Is there a gap in a qutrit chain with the moves 02 ↔ 20 and 12 ↔ 21 ↔ 22?

Each site of an infinite chain has the states |0⟩, |1⟩, |2⟩, and H = Σhᵢ, where hᵢ acts on 2 consecutive sites as P₁ + P₂ + P₃, with orthogonal projectors on
P₁: 2|02⟩ − |20⟩
P₂: 2|12⟩ − 3|21⟩ − |22⟩
P₃: the span of |01⟩, |10⟩, |11⟩
Bound Δ, the infimum of the positive spectrum over all finite defects and domain walls between zero-energy states.

All bounds are rounded outwards (lower ones down, upper ones up). The percentage width comes from the printed bounds, as does the percentage after “at least”, which is rounded down.

The moves conserve the count N(1) + N(2). Up to period 3, the repeating pattern on which no term acts is 0.

Upper bounds. H maps a finite defect in such patterns only to other shapes and positions of it, and any positive level among these is at least Δ (z is the Bloch phase per step, tried at ±1). A search of hundreds of defects for low levels gave these examples:
- …000 1 000… cannot move. On it H = 2.
- …000 2 000… only hops, in steps of 1. On it 5H = 5 − 2z − 2z⁻¹. At z = 1 this is 1/5.

On 3 sites, h₁+h₂ splits the strings on which it acts into connected classes:
001 (and 1 more with this spectrum): 1
002 020 200: [[4,−2,0], [−2,5,−2], [0,−2,1]]/5, eigenvalues 0, 3/5, 7/5
010 (and 4 more with this spectrum): 2
the 9 strings connected to 012: characteristic polynomial (5x − 3)(5x − 7)(x − 2)(1225x⁶ − 7350x⁵ + 16450x⁴ − 16800x³ + 7575x² − 1150x + 14), eigenvalues 0.0133, 0.264, 3/5, 0.764, …
112 121 122 211 212 221 222: [[18,−6,−2,0,0,0,0], [−6,13,3,−6,0,−2,0], [−2,3,5,0,−6,0,−2], [0,−6,0,23,0,3,0], [0,0,−6,0,13,−6,1], [0,−2,0,3,−6,10,3], [0,0,−2,0,1,3,2]]/14, eigenvalues 0, 0.0246, 0.490, 0.692, 1.31, …

Lower bounds. Let εₘ be the least nonzero level of m consecutive terms with open ends. Terms more than 1 apart commute, so their products are ≥ 0, and ‖h‖ ≤ 1. Squaring the block and adding its translates, as Knabe did, then gives Δ ≥ (mεₘ − 1)/(m − 1), which no length below makes positive. More flexibly, a semidefinite program makes Σᵢⱼhᵢhⱼ/(m − |i − j|) − γΣhᵢ/m + Y⊗1 − 1⊗Y ≥ 0 on the block, where Y acts on the excited states of m − 1 terms, within each class of strings that they connect. Over all translates Y cancels and only distant products are missing, so H² ≥ γH and Δ ≥ γ.
m | largest matrix | εₘ ≥ | in the class of | unknowns in Y | γ | seconds
2 | 9 | 0.0133 | 012 | 5 | fails (≈ −0.87) | 0.03
3 | 28 | 0.00570 | 1112 | 76 | 0.0565 | 0.1
4 | 75 | 0.0133 | 00012 | 718 | 0.158 | 0.6
5 | 225 | 0.0133 | 000012 | 6337 | 0.199999 | 32

What mattered at m = 4. Each version of that inequality is limited by a worst block state (uncertified), whose products at distance 0, 1, … add up to about the best γ, in units of its energy. With Y = 0 it has 44, 53, 3, <1% of its energy on successive terms, whereas Y forces equal shares.
version | % of its energy in the leading parts of h | products by distance | γ
Y = 0 | P₃: 38, P₁: 33, P₂: 29 | 1.000, −1.363, 0.080, 0.001 | none
no products beyond distance 1 | P₂: 76, P₃: 24 | 1.000, −1.007 | none
full | P₂: 84, P₃: 16 | 1.000, −0.970, 0.095, 0.034 | 0.158

So 0.199999 ≤ Δ ≤ 1/5, a width of under 0.001% of the upper bound. The level ε₅ ≤ 0.0134, with 43, 53, 4, <1, ≈0% of its energy on successive terms, lies at least 93% below Δ: the ends put it inside the bulk gap.